# Aronszajn's intermediate Hamiltonians, which keep a few squares of a positive perturbation: 5 electrons in 4 orbitals of HC≡C···H···F with H1 1.28 Å from C2 and 1.16 Å from F

The reacting complex HC≡C···H···F, with H1 1.28 Å from C2 and 1.16 Å from F, in a straight line. It lies along z. Bond lengths in Å: C2–C3 1.19. We keep 5 electrons in 4 localized ROHF/cc-pVDZ orbitals of the doublet, and freeze the other 18. Filled in the mean field: 1 = σ(H1–F), 2 = px(F). Half filled: 3 = πy(C2–C3). Empty: 4 = σ*(C2–H1–F). The exchange integrals (pq|pq) listed below are rounded up, to keep the repulsion positive.

H = Σ h_pq E_pq + ½ Σ (pq|rs) (E_pq E_rs − δ_qr E_ps), where E_pq = a†_p↑ a_q↑ + a†_p↓ a_q↓. It is defined by these rounded integrals, in units of 5 millihartree, with h_pq = h_qp and (pq|rs) = (qp|rs) = (rs|pq). Any others are zero.
h11 = −680, h22 = −590, h33 = −261, h44 = −328, h14 = −89
(11|11) = 187, (11|22) = 152, (11|33) = 39, (11|44) = 126, (22|22) = 174, (22|33) = 34, (22|44) = 97, (33|33) = 101, (33|44) = 56, (44|44) = 134
(12|12) = 14, (14|14) = 29, (24|24) = 4, (34|34) = 1
(11|14) = 31, (22|14) = 35, (33|14) = −6, (44|14) = −6
(12|24) = 5

Proved bounds are rounded outwards, and the gaps between them come from the printed numbers. Means, estimates and other approximate numbers below are rounded one at a time, so a list of them can miss its exact total in the last digit, and one that shows as zero may just be small.

Let E be the lowest energy of 5 electrons in a doublet. The plan is to write H = B + V, where B's spectrum is known and V is positive, and then to keep just enough of V. We use the whole space to decide what to keep. But the proof needs V's action on only a few states, so it also works when there are infinitely many, provided that B has only finitely many levels, and no continuum, below E. Write n1 = E_11, T12 = E_12 + E_21 and so on.

## A trial state

H is small enough to diagonalize numerically, so we use the ground state and its energy to choose a short trial state, allowing up to nine configurations and 30 determinants in all. For an upper bound, mix these configurations, where |22↑0⟩ means a†_1↑ a†_1↓ a†_2↑ a†_2↓ a†_3↑ acting on the vacuum, and so on:
φ1 = |22↑0⟩
φ2 = |02↑2⟩
φ3 = |↑2↑↓⟩ − |↓2↑↑⟩
The determinant |22↑0⟩ has the energy −2·680 − 2·590 − 261 + 187 + 174 + 4·152 + 2·39 + 2·34 − 2·14 = −1714. By the Slater–Condon rules, the lower triangle of ⟨φi|H + 1714|φj⟩ is
φ1: 0
φ2: 29, 484
φ3: −2, 72, 473
Take ψ = 100 φ1 − 6 φ2 + φ3. Then ⟨ψ|H + 1714|ψ⟩ = −18167 and ⟨ψ|ψ⟩ = 10038, so E ≤ −1714 − 18167/10038 ≤ −1715.80.

## Choosing the solvable part

Taking V to be the whole repulsion would leave a lowest energy of about −2889, which is far too low. So put only the repulsion of the density's fluctuation into V. That is ½ Σ (pq|rs) δE_pq δE_rs, with each δE measured from its mean in φ1, and an exact Cholesky factorization shows that it is a sum of squares. What it leaves of H is
−1526.5 − 78 n1 − 65 n3 + 90 n4 + 22 T14
Squaring a_p ± a_q and its adjoint bounds each ±T_pq by n_p + n_q, by 4 − n_p − n_q, and so by 2. Use the first if φ1 has fewer than two electrons in p and q, the second if it has more, and otherwise 2. Putting those squares into V too leaves
B = −1570.5 − 78 n1 − 65 n3 + 90 n4

From here on, measure energies from −1714, so that the upper bound from ψ is −1.80. With the occupations written in a row, the lowest of B's 20 doublet levels are
−142.5 for 2120, −77.5 for 2210, −64.5 for 1220, −52.5 for 2021, 12.5 for 2111 (two states), 25.5 for 1121 (two states), 77.5 for 2201
Each square that we keep will have rank one, so adding it to B can lift only one level past a given energy. So a tight bound needs a square for each level of B below E. If no level lies between E and the energy of ψ, that is four squares.

## Keeping one square

Since V = H − B is positive, the Cauchy–Schwarz inequality gives V ≥ V|ψ⟩⟨ψ|V/⟨ψ|V|ψ⟩. More generally, for several states u,
V ≥ Σ V|u_j⟩ (S⁻¹)_jk ⟨u_k|V, with S_jk = ⟨u_j|V|u_k⟩,
because the difference is (1 − R)† V (1 − R), for R = Σ |u_j⟩ (S⁻¹)_jk ⟨u_k|V. Call B plus the right-hand side H′. It acts on each u just as H does, so it is best to start with a good trial state.
For the normalized ψ, V has a mean of about 74.5, and Vψ has a length of about 77.4, with 95% of its weight on 2210 and 4.4% on 0212, leaving out any smaller parts.

The lowest levels of H′ are now about −142.50, −64.50 and −52.50. In its lowest state, the part of V that has been left out has a mean of about 186.50.

## The second square

Let w be the lowest state of H′, normalized, and V′ the part of V that is left out. Adding a state χ to the u raises the energy of w by ⟨χ|V′|w⟩²/⟨χ|V′|χ⟩, but the lowest level can't rise past the present second one. For each new square, we evaluate that formula for every configuration of up to six determinants that the u don't already span. The leading candidates are those in the top three, either by that formula or by their weight in w. Here are the leading candidates out of 20 configurations, with computed values.

|22↑0⟩: weight 0.000 in w, raises its energy by 0.00, new lowest level −142.50
|220↑⟩: weight 0.000 in w, raises its energy by 0.00, new lowest level −142.50
|2↑20⟩: weight 1.000 in w, raises its energy by 186.50, new lowest level −64.50
|↑↓2↑⟩ − |↓↑2↑⟩: weight 0.000 in w, raises its energy by 3.39, new lowest level −141.30
2|↑↑2↓⟩ − |↑↓2↑⟩ − |↓↑2↑⟩: weight 0.000 in w, raises its energy by 6.04, new lowest level −140.44

Take χ1 = |2↑20⟩. For the normalized χ1, V has a mean of about 186.5, and Vχ1 has a length of about 196.1, with 90% of its weight on 2120, 7.4% on 1121 and 2.2% on 0122, leaving out any smaller parts.

The lowest levels of H′ are now about −64.50, −52.50 and −12.02. In its lowest state, the part of V that has been left out has a mean of about 175.50.

## The third square

|22↑0⟩: weight 0.000 in w, raises its energy by 0.00, new lowest level −64.50
|220↑⟩: weight 0.000 in w, raises its energy by 0.00, new lowest level −64.50
|202↑⟩: weight 0.000 in w, raises its energy by 0.07, new lowest level −64.50
|↑220⟩: weight 1.000 in w, raises its energy by 175.50, new lowest level −52.51
|022↑⟩: weight 0.000 in w, raises its energy by 4.43, new lowest level −62.93

Take χ2 = |↑220⟩. For the normalized χ2, V has a mean of about 175.5, and Vχ2 has a length of about 179.3, with 96% of its weight on 1220 and 4.0% on 0221, leaving out any smaller parts.

The lowest levels of H′ are now about −52.51, −12.02 and −1.93. In its lowest state, the part of V that has been left out has a mean of about 334.05.

## The fourth square

|22↑0⟩: weight 0.000 in w, raises its energy by 0.00, new lowest level −52.51
|202↑⟩: weight 0.999 in w, raises its energy by 334.05, new lowest level −12.02
|↑022⟩: weight 0.000 in w, raises its energy by 11.60, new lowest level −49.62
|022↑⟩: weight 0.000 in w, raises its energy by 0.60, new lowest level −52.30

Take χ3 = |202↑⟩. For the normalized χ3, V has a mean of about 334.5, and Vχ3 has a length of about 343.3, with 95% of its weight on 2021 and 4.9% on 1022, leaving out any smaller parts.

The lowest levels of H′ are now about −12.02, −1.93 and 12.50. In its lowest state, the part of V that has been left out has a mean of about 164.06.

## The fifth square

|↑↓2↑⟩ − |↓↑2↑⟩: weight 0.176 in w, raises its energy by 61.36, new lowest level −3.91
2|↑↑2↓⟩ − |↑↓2↑⟩ − |↓↑2↑⟩: weight 0.319 in w, raises its energy by 108.15, new lowest level −1.93
|0↑22⟩: weight 0.005 in w, raises its energy by 21.44, new lowest level −5.38

Take χ4 = 2|↑↑2↓⟩ − |↑↓2↑⟩ − |↓↑2↑⟩. For the normalized χ4, V has a mean of about 304.0, and Vχ4 has a length of about 321.9, with 90% of its weight on 1121, 8.6% on 0122 and 1.8% on 2120, leaving out any smaller parts.

The lowest levels of H′ are now about −1.93, 4.62 and 12.50. In its lowest state, the part of V that has been left out has a mean of about 0.30.
The lowest level is now within about 12% of the upper bound, which is our rule for stopping.

## Proving the bound

Completing squares in two different orders shows that the number of levels of H′ below L is the number of levels of B below L, less the number of negative eigenvalues of the Weinstein–Aronszajn matrix
W_jk = S_jk + ⟨u_j|V (B − L)⁻¹ V|u_k⟩.
Take L = −1.93, which has four levels of B below it. With the states as written, and not normalized, the lower triangle of W is about
ψ: −50.1
χ1: 0, 47.3
χ2: 0, 0, −305
χ3: 0, 0, 39.9, −1827
χ4: 0, 1225, 0, 0, 22336
Gaussian elimination in exact arithmetic, on the unrounded matrix, gives pivots of about −50, 47, −305, −1822 and −9417, of which four are negative. So H′ has no level below L, and E ≥ −1714 − 1.93 = −1715.93.

## Result

So −1715.93 ≤ E ≤ −1715.80 is proved for this Hamiltonian. The window is 0.13 wide (about 0.65 millihartree), against the 1.8 by which the upper bound lies below the mean-field determinant. Diagonalizing in floating point gives E ≈ −1715.84, which isn't part of the proof.

# The same method for 5 electrons in 4 orbitals of HC≡C···H···F with H1 1.45 Å from C2 and 1.05 Å from F

The reacting complex HC≡C···H···F, with H1 1.45 Å from C2 and 1.05 Å from F, in a straight line. It lies along z. Bond lengths in Å: C2–C3 1.19. We keep 5 electrons in 4 localized ROHF/cc-pVDZ orbitals of the doublet, and freeze the other 18. Filled in the mean field: 1 = σ(H1–F), 2 = px(F). Half filled: 3 = πy(C2–C3). Empty: 4 = σ*(H1–F). The exchange integrals (pq|pq) listed below are rounded up, to keep the repulsion positive.

H = Σ h_pq E_pq + ½ Σ (pq|rs) (E_pq E_rs − δ_qr E_ps), where E_pq = a†_p↑ a_q↑ + a†_p↓ a_q↓. It is defined by these rounded integrals, in units of 5 millihartree, with h_pq = h_qp and (pq|rs) = (qp|rs) = (rs|pq). Any others are zero.
h11 = −706, h22 = −600, h33 = −254, h44 = −362, h14 = 91
(11|11) = 190, (11|22) = 152, (11|33) = 38, (11|44) = 137, (22|22) = 175, (22|33) = 33, (22|44) = 106, (33|33) = 100, (33|44) = 51, (44|44) = 133
(12|12) = 15, (14|14) = 33, (24|24) = 5, (34|34) = 1
(11|14) = −30, (22|14) = −36, (33|14) = 6, (44|14) = 3
(12|24) = −6

Let E be the lowest energy of 5 electrons in a doublet.

## A trial state

H is small enough to diagonalize numerically, so we use the ground state and its energy to choose a short trial state, allowing up to nine configurations and 30 determinants in all. For an upper bound, mix these configurations, where |22↑0⟩ means a†_1↑ a†_1↓ a†_2↑ a†_2↓ a†_3↑ acting on the vacuum, and so on:
φ1 = |22↑0⟩
φ2 = |02↑2⟩
The determinant |22↑0⟩ has the energy −2·706 − 2·600 − 254 + 190 + 175 + 4·152 + 2·38 + 2·33 − 2·15 = −1781. By the Slater–Condon rules, the lower triangle of ⟨φi|H + 1781|φj⟩ is
φ1: 0
φ2: 33, 492
Take ψ = 100 φ1 − 7 φ2. Then ⟨ψ|H + 1781|ψ⟩ = −22092 and ⟨ψ|ψ⟩ = 10049, so E ≤ −1781 − 22092/10049 ≤ −1783.19.

## Choosing the solvable part

Taking V to be the whole repulsion would leave a lowest energy of about −2997, which is far too low. So put only the repulsion of the density's fluctuation into V. That is ½ Σ (pq|rs) δE_pq δE_rs, with each δE measured from its mean in φ1, and an exact Cholesky factorization shows that it is a sum of squares. What it leaves of H is
−1530 − 103 n1 − 10.5 n2 − 62.5 n3 + 89 n4 − 18.5 T14
Squaring a_p ± a_q and its adjoint bounds each ±T_pq by n_p + n_q, by 4 − n_p − n_q, and so by 2. Use the first if φ1 has fewer than two electrons in p and q, the second if it has more, and otherwise 2. Putting those squares into V too leaves
B = −1567 − 103 n1 − 10.5 n2 − 62.5 n3 + 89 n4

From here on, measure energies from −1781, so that the upper bound from ψ is −2.19. With the occupations written in a row, the lowest of B's 20 doublet levels are
−127.5 for 2120, −75.5 for 2210, −35 for 1220, −28 for 2021, 24 for 2111 (two states), 64.5 for 1121 (two states), 76 for 2201
Each square that we keep will have rank one, so adding it to B can lift only one level past a given energy. So a tight bound needs a square for each level of B below E. If no level lies between E and the energy of ψ, that is four squares.

## Keeping one square

For the normalized ψ, V has a mean of about 71.4, and Vψ has a length of about 75.9, with 93% of its weight on 2210 and 7.0% on 0212, leaving out any smaller parts.

The lowest levels of H′ are now about −127.50, −35.00 and −28.00. In its lowest state, the part of V that has been left out has a mean of about 185.50.

## The second square

Here are the leading candidates out of 20 configurations, with computed values.

|22↑0⟩: weight 0.000 in w, raises its energy by 0.00, new lowest level −127.50
|220↑⟩: weight 0.000 in w, raises its energy by 0.00, new lowest level −127.50
|2↑20⟩: weight 1.000 in w, raises its energy by 185.50, new lowest level −35.00
|↑↓2↑⟩ − |↓↑2↑⟩: weight 0.000 in w, raises its energy by 4.37, new lowest level −125.73
2|↑↑2↓⟩ − |↑↓2↑⟩ − |↓↑2↑⟩: weight 0.000 in w, raises its energy by 7.27, new lowest level −124.69

Take χ1 = |2↑20⟩. For the normalized χ1, V has a mean of about 185.5, and Vχ1 has a length of about 196.9, with 89% of its weight on 2120, 8.4% on 1121 and 2.8% on 0122, leaving out any smaller parts.

The lowest levels of H′ are now about −35.00, −28.00 and −2.36. In its lowest state, the part of V that has been left out has a mean of about 174.00.

## The third square

|22↑0⟩: weight 0.000 in w, raises its energy by 0.00, new lowest level −35.00
|220↑⟩: weight 0.000 in w, raises its energy by 0.00, new lowest level −35.00
|202↑⟩: weight 0.000 in w, raises its energy by 0.12, new lowest level −35.00
|↑220⟩: weight 1.000 in w, raises its energy by 174.00, new lowest level −28.01
|022↑⟩: weight 0.000 in w, raises its energy by 5.09, new lowest level −33.03

Take χ2 = |↑220⟩. For the normalized χ2, V has a mean of about 174.0, and Vχ2 has a length of about 178.1, with 95% of its weight on 1220 and 4.3% on 0221, leaving out any smaller parts.

The lowest levels of H′ are now about −28.01, −2.36 and 10.21. In its lowest state, the part of V that has been left out has a mean of about 310.39.

## The fourth square

|22↑0⟩: weight 0.000 in w, raises its energy by 0.00, new lowest level −28.01
|202↑⟩: weight 0.999 in w, raises its energy by 310.39, new lowest level −2.36
|↑022⟩: weight 0.000 in w, raises its energy by 13.44, new lowest level −23.93
|022↑⟩: weight 0.000 in w, raises its energy by 0.73, new lowest level −27.71

Take χ3 = |202↑⟩. For the normalized χ3, V has a mean of about 311.0, and Vχ3 has a length of about 320.6, with 94% of its weight on 2021 and 5.6% on 1022, leaving out any smaller parts.

The lowest levels of H′ are now about −2.36, 10.21 and 24.00. In its lowest state, the part of V that has been left out has a mean of about 0.28.
The lowest level is now within about 12% of the upper bound, which is our rule for stopping.

## Proving the bound

Take L = −2.37, which has four levels of B below it. With the states as written, and not normalized, the lower triangle of W is about
ψ: −81.7
χ1: 0, −36.6
χ2: 0, 0, −747
χ3: 0, 0, −97.6, −3428
Gaussian elimination in exact arithmetic, on the unrounded matrix, gives pivots of about −82, −37, −747 and −3415, of which four are negative. So H′ has no level below L, and E ≥ −1781 − 2.37 = −1783.37.

## Result

So −1783.37 ≤ E ≤ −1783.19 is proved for this Hamiltonian. The window is 0.18 wide (about 0.90 millihartree), against the 2.19 by which the upper bound lies below the mean-field determinant. Diagonalizing in floating point gives E ≈ −1783.26, which isn't part of the proof.

# The same method for 5 electrons in 4 orbitals of HC≡C···H···F with H1 2.34 Å from C2 and 0.94 Å from F

The reacting complex HC≡C···H···F, with H1 2.34 Å from C2 and 0.94 Å from F, in a straight line. It lies along z. Bond lengths in Å: C2–C3 1.19. We keep 5 electrons in 4 localized ROHF/cc-pVDZ orbitals of the doublet, and freeze the other 18. Filled in the mean field: 1 = σ(H1–F), 2 = px(F). Half filled: 3 = πy(C2–C3). Empty: 4 = σ*(H1–F). The exchange integrals (pq|pq) listed below are rounded up, to keep the repulsion positive.

H = Σ h_pq E_pq + ½ Σ (pq|rs) (E_pq E_rs − δ_qr E_ps), where E_pq = a†_p↑ a_q↑ + a†_p↓ a_q↓. It is defined by these rounded integrals, in units of 5 millihartree, with h_pq = h_qp and (pq|rs) = (qp|rs) = (rs|pq). Any others are zero.
h11 = −726, h22 = −610, h33 = −218, h44 = −406, h14 = 97
(11|11) = 191, (11|22) = 151, (11|33) = 30, (11|44) = 144, (22|22) = 178, (22|33) = 26, (22|44) = 115, (33|33) = 100, (33|44) = 34, (44|44) = 132
(12|12) = 15, (14|14) = 36, (24|24) = 5
(11|14) = −29, (22|14) = −39, (33|14) = 3, (44|14) = −4
(12|24) = −6

Let E be the lowest energy of 5 electrons in a doublet.

## A trial state

H is small enough to diagonalize numerically, so we use the ground state and its energy to choose a short trial state, allowing up to nine configurations and 30 determinants in all. For an upper bound, mix these configurations, where |22↑0⟩ means a†_1↑ a†_1↓ a†_2↑ a†_2↓ a†_3↑ acting on the vacuum, and so on:
φ1 = |22↑0⟩
φ2 = |02↑2⟩
φ3 = |↑2↑↓⟩ − |↓2↑↑⟩
The determinant |22↑0⟩ has the energy −2·726 − 2·610 − 218 + 191 + 178 + 4·151 + 2·30 + 2·26 − 2·15 = −1835. By the Slater–Condon rules, the lower triangle of ⟨φi|H + 1835|φj⟩ is
φ1: 0
φ2: 36, 465
φ3: 2, −48, 502
Take ψ = 100 φ1 − 8 φ2 − φ3. Then ⟨ψ|H + 1835|ψ⟩ = −28506 and ⟨ψ|ψ⟩ = 10066, so E ≤ −1835 − 28506/10066 ≤ −1837.83.

## Choosing the solvable part

Taking V to be the whole repulsion would leave a lowest energy of about −3105, which is far too low. So put only the repulsion of the density's fluctuation into V. That is ½ Σ (pq|rs) δE_pq δE_rs, with each δE measured from its mean in φ1, and an exact Cholesky factorization shows that it is a sum of squares. What it leaves of H is
−1504 − 133 n1 − 25 n2 − 56 n3 + 59.5 n4 − 16.5 T14
Squaring a_p ± a_q and its adjoint bounds each ±T_pq by n_p + n_q, by 4 − n_p − n_q, and so by 2. Use the first if φ1 has fewer than two electrons in p and q, the second if it has more, and otherwise 2. Putting those squares into V too leaves
B = −1537 − 133 n1 − 25 n2 − 56 n3 + 59.5 n4

From here on, measure energies from −1835, so that the upper bound from ψ is −2.83. With the occupations written in a row, the lowest of B's 20 doublet levels are
−105 for 2120, −74 for 2210, −20.5 for 2021, 3 for 1220, 10.5 for 2111 (two states), 41.5 for 2201
Each square that we keep will have rank one, so adding it to B can lift only one level past a given energy. So a tight bound needs a square for each level of B below E. If no level lies between E and the energy of ψ, that is three squares.

## Keeping one square

For the normalized ψ, V has a mean of about 68.7, and Vψ has a length of about 75.0, with 89% of its weight on 2210 and 10% on 0212, leaving out any smaller parts.

The lowest levels of H′ are now about −105.00, −20.50 and −2.99. In its lowest state, the part of V that has been left out has a mean of about 192.00.

## The second square

Here are the leading candidates out of 20 configurations, with computed values.

|22↑0⟩: weight 0.000 in w, raises its energy by 0.00, new lowest level −105.00
|220↑⟩: weight 0.000 in w, raises its energy by 0.00, new lowest level −105.00
|2↑20⟩: weight 1.000 in w, raises its energy by 192.00, new lowest level −20.50
|↑↓2↑⟩ − |↓↑2↑⟩: weight 0.000 in w, raises its energy by 4.35, new lowest level −103.16
2|↑↑2↓⟩ − |↑↓2↑⟩ − |↓↑2↑⟩: weight 0.000 in w, raises its energy by 6.93, new lowest level −102.20

Take χ1 = |2↑20⟩. For the normalized χ1, V has a mean of about 192.0, and Vχ1 has a length of about 202.7, with 90% of its weight on 2120, 7.2% on 1121 and 3.2% on 0122, leaving out any smaller parts.

The lowest levels of H′ are now about −20.50, −2.99 and 3.00. In its lowest state, the part of V that has been left out has a mean of about 292.50.

## The third square

|22↑0⟩: weight 0.000 in w, raises its energy by 0.00, new lowest level −20.50
|220↑⟩: weight 0.000 in w, raises its energy by 0.00, new lowest level −20.50
|202↑⟩: weight 1.000 in w, raises its energy by 292.50, new lowest level −2.99
|↑022⟩: weight 0.000 in w, raises its energy by 13.28, new lowest level −16.02
|022↑⟩: weight 0.000 in w, raises its energy by 0.89, new lowest level −20.12

Take χ2 = |202↑⟩. For the normalized χ2, V has a mean of about 292.5, and Vχ2 has a length of about 301.2, with 94% of its weight on 2021 and 5.4% on 1022, leaving out any smaller parts.

The lowest levels of H′ are now about −2.99, 2.99 and 10.50. In its lowest state, the part of V that has been left out has a mean of about 0.34.
The lowest level is now within about 12% of the upper bound, which is our rule for stopping.

## Proving the bound

Take L = −3, which has three levels of B below it. With the states as written, and not normalized, the lower triangle of W is about
ψ: −72.3
χ1: 0, −132
χ2: 0, 0, −4561
Gaussian elimination in exact arithmetic, on the unrounded matrix, gives pivots of about −72, −132 and −4561, of which three are negative. So H′ has no level below L, and E ≥ −1835 − 3 = −1838.

## Result

So −1838.00 ≤ E ≤ −1837.83 is proved for this Hamiltonian. The window is 0.17 wide (about 0.85 millihartree), against the 2.83 by which the upper bound lies below the mean-field determinant. Diagonalizing in floating point gives E ≈ −1837.89, which isn't part of the proof.

# The same method for one O–H σ bond and one S–O σ bond of hydrogen thioperoxide

Hydrogen thioperoxide (H₂OS, SMILES OS). Bond lengths in Å: O–S 1.66; O–H3 0.96. We keep 4 electrons in 4 localized RHF/6-31G* orbitals, and freeze the other 22. Filled in the mean field: 1 = σ(O–H3), 2 = σ(O–S). Empty: 3 = σ*(O–S), 4 = σ*(O–H3). The exchange integrals (pq|pq) listed below are rounded up, to keep the repulsion positive.

H = Σ h_pq E_pq + ½ Σ (pq|rs) (E_pq E_rs − δ_qr E_ps), where E_pq = a†_p↑ a_q↑ + a†_p↓ a_q↓. It is defined by these rounded integrals, in units of 10 millihartree, with h_pq = h_qp and (pq|rs) = (qp|rs) = (rs|pq). Any others are zero.
h11 = −291, h22 = −269, h33 = −156, h44 = −162, h12 = −28, h13 = −4, h14 = −34, h23 = −41, h24 = −2, h34 = −2
(11|11) = 86, (11|22) = 54, (11|33) = 43, (11|44) = 71, (22|22) = 75, (22|33) = 57, (22|44) = 47, (33|33) = 51, (33|44) = 38, (44|44) = 68
(12|12) = 4, (13|13) = 3, (14|14) = 18, (23|23) = 15, (24|24) = 2, (34|34) = 2
(11|12) = 3, (11|14) = 10, (11|23) = 16, (11|24) = 2, (11|34) = −1, (22|12) = 4, (22|13) = 3, (22|14) = 13, (22|23) = 12, (22|34) = −1, (33|12) = 2, (33|13) = 2, (33|14) = 10, (33|23) = 5, (33|24) = −1, (33|34) = −1, (44|12) = 1, (44|13) = −1, (44|14) = 2, (44|23) = 13, (44|24) = 1, (44|34) = −1
(12|13) = 2, (12|14) = 1, (12|23) = 1, (12|24) = 2, (12|34) = 2, (13|24) = 1, (13|34) = 1, (14|23) = 7, (14|24) = −1, (14|34) = −1, (23|34) = −1, (24|34) = 1

Let E be the lowest energy of 4 electrons in a singlet.

## A trial state

H is small enough to diagonalize numerically, so we use the ground state and its energy to choose a short trial state, allowing up to nine configurations and 30 determinants in all. For an upper bound, mix these configurations, where |2↑↓0⟩ means a†_1↑ a†_1↓ a†_2↑ a†_3↓ acting on the vacuum, and so on:
φ1 = |2200⟩
φ2 = |0202⟩
φ3 = |2020⟩
φ4 = |↑↑↓↓⟩ − 2|↑↓↑↓⟩ + |↑↓↓↑⟩ + |↓↑↑↓⟩ − 2|↓↑↓↑⟩ + |↓↓↑↑⟩
φ5 = |2↑↓0⟩ − |2↓↑0⟩
φ6 = |↑↓02⟩ − |↓↑02⟩
φ7 = |0220⟩
φ8 = |↑↓20⟩ − |↓↑20⟩
φ9 = |0022⟩
The determinant |2200⟩ has the energy −2·291 − 2·269 + 86 + 75 + 4·54 − 2·4 = −751. By the Slater–Condon rules, the lower triangle of ⟨φi|H + 751|φj⟩ is
φ1: 0
φ2: 18, 216
φ3: 15, 0, 160
φ4: 42, 30, 30, 2370
φ5: 2, 0, −12, −18, 178
φ6: 2, −42, 0, 30, 2, 418
φ7: 3, 2, 4, −12, −4, 0, 225
φ8: 0, 0, −42, 30, 2, 4, −40, 340
φ9: 0, 15, 18, 42, 0, 0, 2, −2, 382
Take ψ = 200 φ1 − 17 φ2 − 19 φ3 − 3 φ4 − 4 φ5 − 2 φ6 − 3 φ7 − 2 φ8 + 2 φ9. Then ⟨ψ|H + 751|ψ⟩ = −148293 and ⟨ψ|ψ⟩ = 40819, so E ≤ −751 − 148293/40819 ≤ −754.63.

## Choosing the solvable part

Taking V to be the whole repulsion would leave a lowest energy of about −1164, which is far too low. So put only the repulsion of the density's fluctuation into V. That is ½ Σ (pq|rs) δE_pq δE_rs, with each δE measured from its mean in φ1, and an exact Cholesky factorization shows that it is a sum of squares. What it leaves of H is
−538 − 66.5 n1 − 59 n2 + 8.5 n3 + 29 n4 − 17 T12 + T13 + 4.5 T14 + 5 T23 + 1.5 T24 − 5 T34
Squaring a_p ± a_q and its adjoint bounds each ±T_pq by n_p + n_q, by 4 − n_p − n_q, and so by 2. Use the first if φ1 has fewer than two electrons in p and q, the second if it has more, and otherwise 2. Putting those squares into V too leaves
B = −630 − 49.5 n1 − 42 n2 + 3.5 n3 + 24 n4

From here on, measure energies from −751, so that the upper bound from ψ is −3.63. With the occupations written in a row, the lowest of B's 20 singlet levels are
−62 for 2200, −16.5 for 2110, −9 for 1210, 4 for 2101, 11.5 for 1201, 29 for 2020
Each square that we keep will have rank one, so adding it to B can lift only one level past a given energy. So a tight bound needs a square for each level of B below E. If no level lies between E and the energy of ψ, that is three squares.

## Keeping one square

For the normalized ψ, V has a mean of about 56.1, and Vψ has a length of about 58.5, with 97% of its weight on 2200, leaving out any smaller parts.

The lowest levels of H′ are now about −16.52, −9.19 and −4.01. In its lowest state, the part of V that has been left out has a mean of about 105.33.

## The second square

Here are the leading candidates out of 20 configurations, with computed values.

|2200⟩: weight 0.002 in w, raises its energy by 1.59, new lowest level −16.02
|2↑↓0⟩ − |2↓↑0⟩: weight 0.998 in w, raises its energy by 105.32, new lowest level −9.45
|↑2↓0⟩ − |↓2↑0⟩: weight 0.000 in w, raises its energy by 3.47, new lowest level −16.28
|0↑↓2⟩ − |0↓↑2⟩: weight 0.000 in w, raises its energy by 1.82, new lowest level −15.73

Take χ1 = |2↑↓0⟩ − |2↓↑0⟩. For the normalized χ1, V has a mean of about 105.5, and Vχ1 has a length of about 110.7, with 91% of its weight on 2110, 2.9% on 1210 and 2.6% on 0112, leaving out any smaller parts.

The lowest levels of H′ are now about −9.45, −4.02 and 4.37. In its lowest state, the part of V that has been left out has a mean of about 88.60.

## The third square

|2200⟩: weight 0.038 in w, raises its energy by 0.01, new lowest level −9.45
|2↑0↓⟩ − |2↓0↑⟩: weight 0.000 in w, raises its energy by 0.09, new lowest level −9.44
|↑2↓0⟩ − |↓2↑0⟩: weight 0.928 in w, raises its energy by 88.52, new lowest level −4.23
|↑20↓⟩ − |↓20↑⟩: weight 0.000 in w, raises its energy by 0.24, new lowest level −9.41
|↑↓20⟩ − |↓↑20⟩: weight 0.000 in w, raises its energy by 1.04, new lowest level −9.20

Take χ2 = |↑2↓0⟩ − |↓2↑0⟩. For the normalized χ2, V has a mean of about 99.0, and Vχ2 has a length of about 102.0, with 94% of its weight on 1210 and 3.5% on 2110, leaving out any smaller parts.

The lowest levels of H′ are now about −4.23, 4.33 and 10.76. In its lowest state, the part of V that has been left out has a mean of about 5.13.

## The fourth square

|2200⟩: weight 0.937 in w, raises its energy by 0.02, new lowest level −4.22
|2↑0↓⟩ − |2↓0↑⟩: weight 0.041 in w, raises its energy by 4.51, new lowest level −3.86
|2020⟩: weight 0.007 in w, raises its energy by 0.01, new lowest level −4.22
|2002⟩: weight 0.001 in w, raises its energy by 0.14, new lowest level −4.18
|↑20↓⟩ − |↓20↑⟩: weight 0.002 in w, raises its energy by 0.80, new lowest level −4.13

Take χ3 = |2↑0↓⟩ − |2↓0↑⟩. For the normalized χ3, V has a mean of about 97.0, and Vχ3 has a length of about 100.0, with 94% of its weight on 2101, 3.2% on 1201 and 1.7% on 1102, leaving out any smaller parts.

The lowest levels of H′ are now about −3.86, 10.35 and 28.87. In its lowest state, the part of V that has been left out has a mean of about 0.48.
The lowest level is now within about 12% of the upper bound, which is our rule for stopping.

## Proving the bound

Take L = −3.87, which has three levels of B below it. With the states as written, and not normalized, the lower triangle of W is about
ψ: 6299
χ1: −708, −1654
χ2: −5604, −1019, −3668
χ3: 6447, −20.5, 2.14, 2629
Gaussian elimination in exact arithmetic, on the unrounded matrix, gives pivots of about 6299, −1733, −7085 and −58, of which three are negative. So H′ has no level below L, and E ≥ −751 − 3.87 = −754.87.

## Result

So −754.87 ≤ E ≤ −754.63 is proved for this Hamiltonian. The window is 0.24 wide (about 2.4 millihartree), against the 3.63 by which the upper bound lies below the mean-field determinant. Diagonalizing in floating point gives E ≈ −754.73, which isn't part of the proof.